A ground-state bootstrap for a spin-½ chain with XXX, XXZ and ZXX terms

Each site n ∈ ℤ has a spin ½, with Pauli matrices Xₙ, Yₙ, Zₙ, and

H = Σₙ [−XₙXₙ₊₁Xₙ₊₂ − XₙXₙ₊₁Zₙ₊₂ − ZₙXₙ₊₁Xₙ₊₂].

Without a trial state, bound ⟨XₙXₙ₊₁Zₙ₊₂⟩ and the energy per site, e, in every translation-invariant ground state.

Bounds are rounded outwards (lower ones down, upper ones up). Widths and percentages come from the printed bounds.

A ground state is stationary and no local operator A can lower its energy, so ⟨[H, A]⟩ = 0 and ⟨A†[H, A]⟩ ≥ 0. Here

[H, Xₙ] = 2i(−Xₙ₋₂Xₙ₋₁Yₙ − YₙXₙ₊₁Xₙ₊₂),
[H, Yₙ] = 2i(Xₙ₋₂Xₙ₋₁Xₙ − Xₙ₋₂Xₙ₋₁Zₙ − Zₙ₋₂Xₙ₋₁Zₙ − Xₙ₋₁ZₙXₙ₊₁ − Xₙ₋₁ZₙZₙ₊₁ − Zₙ₋₁ZₙXₙ₊₁ + XₙXₙ₊₁Xₙ₊₂ − ZₙXₙ₊₁Xₙ₊₂ − ZₙXₙ₊₁Zₙ₊₂),
[H, Zₙ] = 2i(Xₙ₋₂Xₙ₋₁Yₙ + Zₙ₋₂Xₙ₋₁Yₙ + Xₙ₋₁YₙXₙ₊₁ + Xₙ₋₁YₙZₙ₊₁ + Zₙ₋₁YₙXₙ₊₁ + YₙXₙ₊₁Xₙ₊₂ + YₙXₙ₊₁Zₙ₊₂).

A semidefinite program over locally translation-invariant density matrices on three spins gives only ⟨XₙXₙ₊₁Zₙ₊₂⟩ ≥ −1. Each line adds one equation, or the real part of one inequality, rescaled and with its strings translated to the origin. It was picked for its gain and brevity, from up to 12 violated ones tried at that step. Its value at the previous optimum and the program's new bound follow. Any last steps that gained almost nothing are left out.
- A = Z₂ + 3iY₁Z₂: ⟨21X₁X₂X₃ + 32X₁X₂Z₃ − 3X₁Z₂X₃ + 3X₁Z₂Z₃ + 8Z₁X₂X₃ − 3Z₁Z₂X₃⟩ ≥ 0 (was −32.00), and now ⟨XₙXₙ₊₁Zₙ₊₂⟩ ≥ −0.675.
- A = 2X₁X₂ + 2X₁Z₂ − Z₁Z₂: ⟨3X₁X₂X₃ + 10X₁X₂Z₃ + X₁Z₂X₃ − X₁Z₂Z₃ + 4Z₁X₂X₃ − 4Z₁X₂Z₃ + Z₁Z₂X₃⟩ ≥ 0 (was −5.21), and now ⟨XₙXₙ₊₁Zₙ₊₂⟩ ≥ −0.522.
- A = Y₁: ⟨2X₁X₂X₃ − X₁X₂Z₃ − X₁Z₂X₃ − X₁Z₂Z₃ − Z₁X₂X₃ − 2Z₁X₂Z₃ − Z₁Z₂X₃⟩ = 0 (was 2.41), and now ⟨XₙXₙ₊₁Zₙ₊₂⟩ ≥ −0.468.
- A = X₂ + Z₂ + 2iY₁Z₂: ⟨9X₁X₂X₃ + 16X₁X₂Z₃ + X₁Z₂X₃ + X₁Z₂Z₃ + 4Z₁X₂X₃ − 2Z₁X₂Z₃ − 3Z₁Z₂X₃⟩ ≥ 0 (was −1.18), and now ⟨XₙXₙ₊₁Zₙ₊₂⟩ ≥ −0.454.

Starting afresh from ⟨XₙXₙ₊₁Zₙ₊₂⟩ ≤ 1:
- A = Y₁: ⟨2X₁X₂X₃ − X₁X₂Z₃ − X₁Z₂X₃ − X₁Z₂Z₃ − Z₁X₂X₃ − 2Z₁X₂Z₃ − Z₁Z₂X₃⟩ = 0 (was −1.00), and still ⟨XₙXₙ₊₁Zₙ₊₂⟩ ≤ 1.
- A = X₁X₂ + 2Z₁X₂ − Z₁Z₂: ⟨5X₁X₂X₃ + 2X₁X₂Z₃ + 8Z₁X₂X₃ − 2Z₁X₂Z₃⟩ ≥ 0 (was −6.00), and now ⟨XₙXₙ₊₁Zₙ₊₂⟩ ≤ 0.974.

Starting afresh from e ≤ 2.237:
- A = Z₁Z₂: ⟨X₁X₂X₃ + X₁X₂Z₃ + Z₁X₂X₃⟩ ≥ 0 (was −2.24), and now e ≤ 0.001.

The state may be averaged over complex conjugation and over the Pauli strings that commute with H, which settles many equations. With the remaining ones that fit the window (for single strings A within it), and the inequalities of all A on k adjacent spins, the bounds are as follows. Widths are those of e, relative to the estimate |e| ≈ 1.48323 from the trial state below.

spins | k | equations | ⟨XₙXₙ₊₁Zₙ₊₂⟩ | e | width / |e| | time
3 | 2 | 1 | −0.408 to 0.972 | −2.237 to 0.001 | 151% | 0.07 s
4 | 2 | 1 | −0.318 to 0.693 | −1.625 to 0.001 | 110% | 0.09 s
5 | 3 | 2 | 0.079 to 0.563 | −1.528 to −0.527 | 67% | 0.3 s
6 | 4 | 28 | 0.256 to 0.519 | −1.528 to −0.852 | 46% | 7 s

A matrix-product state of bond dimension 32 has ⟨XₙXₙ₊₁Zₙ₊₂⟩ = 0.3823 and proves e ≤ −1.48323. On six spins:

conditions | ⟨XₙXₙ₊₁Zₙ₊₂⟩
equations only | −0.555 to 0.555
equations, k = 1 | −0.505 to 0.555
equations, k = 2 | −0.253 to 0.555
equations, k = 3 | 0.119 to 0.552
equations, k = 4 | 0.256 to 0.519
e ≤ −1.48323 only | 0.333 to 0.515
equations, k = 4, e ≤ −1.48323 | 0.377 to 0.449

The interval from commutators, of width 0.263, is 1.4 times wider than the one from the trial energy, of width 0.182. On six spins positivity alone gives e ≥ −1.528, and commutators add nothing to these digits. Without a trial state, the best bounds are 0.256 ≤ ⟨XₙXₙ₊₁Zₙ₊₂⟩ ≤ 0.519 and −1.528 ≤ e ≤ −0.852. They come from the first table's row for six spins. The programs' certificates are not printed.